A Delsarte–Yudin test of a cyclic code of length 30 and dimension 6 over GF(3) as a ground state of 1/(r² + 2) on S⁵⁹

N = 729 classical particles lie on the unit sphere in ℝ⁶⁰, and r is the chord between two. The energy E sums 1/(r² + 2) over all 265356 pairs, and E₀ is its minimum. The candidate is the sequences of length 30 over GF(3) that obey the linear recurrence with characteristic polynomial z⁶ + z⁴ + z³ + z² + 1, with each symbol replaced by a vertex of an equilateral triangle centred at 0 and the whole vector normalized.

Bounds are rounded outwards (lower ones down, upper ones up). Unlike other decimals, differences from a bound (also as percentages) use its printed value, and shares of the slack are rounded so that they add up.

Words that differ in w places have the inner product 1 − (1/20)w. The code is linear, and listing it gives each word's partners as 20 at w = 12, 20 at w = 15, 80 at w = 18, 486 at w = 20, 40 at w = 21, 70 at w = 24, 12 at w = 30.

With t = x·y = 1 − r²/2, a pair has f(t) = 1/(4 − 2t). The zonal polynomials of S⁵⁹ are P₁ = t, P₂ = (60t² − 1)/59, P₃ = (62t³ − 3t)/59, P₄ = (3968t⁴ − 372t² + 3)/3599, … Decimals are calculated from unrounded values, and then rounded.
t | partners n | f | P₂ | P₃ | P₄
−1/2 | 12 | 1/5 | 14/59 | −25/236 | 158/3599
−1/5 | 70 | 5/22 | 7/295 | 13/7375 | −3457/2249375
−1/20 | 40 | 10/41 | −17/1180 | 569/236000 | 5237/8997500
0 | 486 | 1/4 | −1/59 | 0 | 3/3599
1/10 | 80 | 5/19 | −2/295 | −119/29500 | −202/2249375
1/4 | 20 | 2/7 | 11/236 | 7/1888 | −19/14396
2/5 | 20 | 5/16 | 43/295 | 346/7375 | 28163/2249375
So E/N = ½ Σ n f = 91.29105. The candidate's structure factors S_k = 1 + Σ n P_k are S₁ = 0, S₂ = 0, S₃ = 7533/11800, S₄ = 928746/449875, so it's a 2-design. Any configuration's S_k are sums of squares, and for h = Σ c_k P_k,
2E/N = 729c₀ − h(1) + Σ n (f − h) + Σ_(k≥1) c_k S_k.
A bound needs h ≤ f and c₁, c₂, … ≥ 0.

In an ideal 3-design, the 728 partners would have Σt = −1, Σt² = 223/20, Σt³ = −1. Gauss quadrature puts them at the roots of 13360t² + 1180t − 203, that is at −0.1751, 0.0868, with weights 245.05, 482.95. Let h touch f nearby. The divided differences of f at −1/6, −1/6, 1/7, 1/7 are
order 0: 3/13, 3/13, 7/26, 7/26
order 1: 18/169, 21/169, 49/338
order 2: 126/2197, 147/2197
order 3: 882/28561
Newton's products expand as
t + 1/6 = 1/6 + P₁
(t + 1/6)² = 2/45 + (1/3) P₁ + (59/60) P₂
(t + 1/6)²(t − 1/7) = −1/1260 + (223/7812) P₁ + (59/315) P₂ + (59/62) P₃
So h = 71701/285610 + 0.1265074 P₁ + (17759/285610) P₂ + (26019/885391) P₃. The slack f − h = (882/28561)(t + 1/6)²(t − 1/7)²/(2 − t) is nonnegative on [−1, 1). Hence E₀/N ≥ (729c₀ − h(1))/2 = (729 × 71701/285610 − 26797/57122)/2, and
91.2713 ≤ E₀/N ≤ 91.2911.

These bounds differ by 0.0198, which is 21% of the 0.0928 saved over random positions. Of the slack, 17.3% comes from t = −1/2, 0.3% from t = −1/5, 0.8% from t = −1/20, 10.8% from t = 0, 0.4% from t = 1/10, 1.8% from t = 1/4, 20.9% from t = 2/5 and 47.7% from S₃.

Lower degrees give 90.93 (degree 1, contacts at −0.001) and 91.17 (degree 2, contacts at −1, 0.014).